Second-order bounds on the occupation of 5a₁′ in ScH₃

ScH₃ is trigonal planar, in the yz plane with one bond along z. It has Sc–H = 1.81 Å. Ĥ is the Coulomb Hamiltonian of 6 electrons (18 more are frozen) in 9 orbitals: 4a₁′² 3e′⁴ of Hartree–Fock (RHF) in def2-TZVP, and the 6 virtual combinations closest to the MINAO space. Its rounded integrals define a finite-basis problem, not the continuum one. Energies are in Eh, with totals counted from E(RHF) = −761.447 Eh. The Fock levels are 4a₁′ −0.440 (62% on H), 3e′ −0.395 (82% on H), 5a₁′ 0.053 (99% on Sc), 1e″ 0.105 (100% on Sc), 4e′ 0.170 (83% on Sc) and 6a₁′ 0.318 (65% on Sc). Percentages are uncertified weights of orbitals on sets of like atoms and, below, of vectors in excitations i → a of the RHF determinant (only the largest are listed).

ψ is the lowest of 690 ¹A₁ states (in C₂v), and A is the occupation of 5a₁′, the number of electrons in that orbital. Operators are projected on these states. Enclose ⟨A⟩ in ψ with a width quadratic in the error of the trial states φ: configuration interaction truncated by excitation rank. A sharp floor under the second level may be used. Bounds are rounded outwards. Widths are taken from the printed bounds; other table entries, intermediate steps and diagnostics use unrounded values.

As exceptions, shares of the width and ratios quoted in the text come from the printed numbers. The bound s on the sine of φ's angle to ψ is rounded up.

The one-electron matrix of A has the rounded eigenvalues 0 (×8), 1. Filling the unrounded ones from either end with 3 pairs gives A₋ = 0 ≤ A ≤ A₊ = 2. The second ¹A₁ level (91% 3e′ → 5a₁′), rounded down, is β = 0.136. A verified Cholesky factorization of Ĥ − β plus a rank-one term proves that only ψ lies below it (this step needs the whole matrix, and is not timed below). Let E and a be the means in φ, r = (Ĥ − E)φ, σ = ‖r‖ and f = (A − a)φ. By Temple and Eckart, the sine of φ's angle to ψ is at most s = σ/√(σ² + (β − E)²).

For x ⊥ φ, subtracting [Ĥ, |x⟩⟨φ| − |φ⟩⟨x|] from A leaves ⟨A⟩ unchanged since ψ is an eigenstate (the hypervirial theorem). In φ, the mean becomes a′ = a − 2⟨r, x⟩ and the spread ρ = ‖f − Kx‖, where K is Ĥ − E projected off φ. Splitting ψ along and across φ then puts ⟨A⟩ between a′ ∓ 2sρ + s²(A∓ − a′ ∓ 2σ‖x‖), and solving Kx ≈ f removes the term linear in s.

CISDTQ has E = −0.0174 and σ = 0.002829, so s = 0.002829/√(0.002829² + 0.1534²) ≈ 0.0185. It has a = 0.002592, ‖f‖ = 0.05456 and ⟨r, f⟩ = 0. On f, K has mean 0.61708 and root mean square 0.64607, so the best multiple is x = (0.61708/0.64607²) f = 1.48 f, with ρ = 0.05456×√(1 − (0.61708/0.64607)²) ≈ 0.0162. With x minimizing ρ among m vectors f, Kf, …:
m | ms | ρ | ‖x‖ | a′ | 2sρ | lower | upper
0 | – | 0.0546 | 0 | 0.002592 | 0.00201 | 0.0005 | 0.0053
1 | 1 | 0.0162 | 0.0807 | 0.002592 | 0.000596 | 0.0019 | 0.0039
2 | 3 | 0.00734 | 0.0943 | 0.002600 | 0.000271 | 0.0023 | 0.0036
4 | 6 | 0.00287 | 0.0996 | 0.002594 | 0.000106 | 0.00248 | 0.00338
8 | 8 | 0.000598 | 0.102 | 0.002595 | 2.20×10⁻⁵ | 0.00257 | 0.00330
16 | 12 | 5.24×10⁻⁶ | 0.102 | 0.002595 | 1.93×10⁻⁷ | 0.00259 | 0.00328

At m = 8 the bounds are 0.002595 − 2.20×10⁻⁵ − 0.000340×(0.003 + 0.00058) and 0.002595 + 2.20×10⁻⁵ + 0.000340×(1.997 + 0.00058). The two terms in ρ are then 6.0% of the width, against 84% at m = 0. The last x is 32% 4a₁′ 3e′ → 5a₁′ 4e′, 27% 3e′² → 5a₁′ 4e′ and 15% 4a₁′² → 5a₁′², and its largest contributions to a′ − a are 2.4×10⁻⁶ (4a₁′² 3e′³ → 5a₁′ 4e′³ 6a₁′), −8.2×10⁻⁷ (4a₁′² 3e′³ → 4e′³ 6a₁′²) and 5.9×10⁻⁷ (4a₁′ 3e′⁴ → 5a₁′ 4e′⁴).

Diagonalization gives 0.002596, from which these errors are counted. Each row uses the first m within 15% of its best width (before clipping to A's range), and the last column divides its width by 0.00260, the distance from RHF's 0 to the uncertified true 0.00260 (A₋ or A₊ marks a bound no better than that):
φ | dimension | σ | s | error of a | of the last a′ | width at m = 0 | m used | lower | upper | relative width
RHF | 1 | 0.124 | 0.676 | −0.0026 | −0.0026 | 0.92 | 0 | A₋ | 0.92 | 350
CISD | 63 | 0.0305 | 0.196 | −0.00074 | −0.00030 | 0.10 | 2 | A₋ | 0.083 | 32
CISDT | 213 | 0.0161 | 0.105 | −0.00010 | −3.0×10⁻⁵ | 0.036 | 4 | 0.001 | 0.026 | 9.6
CISDTQ | 470 | 0.00283 | 0.0185 | −4.3×10⁻⁶ | −8.5×10⁻⁷ | 0.0048 | 8 | 0.00257 | 0.00330 | 0.28
CISDTQ5 | 635 | 0.000893 | 0.00583 | −7.3×10⁻⁷ | −9.1×10⁻⁸ | 0.0014 | 16 | 0.002595 | 0.002664 | 0.027

For RHF the commutator gains less than 15%. From CISD to CISDTQ5, s falls 34-fold, the plain width 71-fold and the corrected one 1200-fold. The largest changes of occupation from RHF are 4a₁′ −0.009, 3e′ −0.036, 5a₁′ +0.003, 4e′ +0.029 and 6a₁′ +0.013 (uncertified).

Changing Sc–H from 1.81 Å, with new orbitals, CISDTQ5 gives:
Sc–H | RHF | range | s | m | ρ | a′ | lower | upper
1.60 Å | 0 | [0, 2] | 0.0066 | 16 | 1.9×10⁻⁶ | 0.003098 | 0.003097 | 0.003184
2.00 Å | 0 | [0, 2] | 0.0063 | 8 | 0.00040 | 0.002570 | 0.002565 | 0.002654
2.20 Å | 0 | [0, 2] | 0.0079 | 8 | 0.00037 | 0.00291 | 0.00290 | 0.00304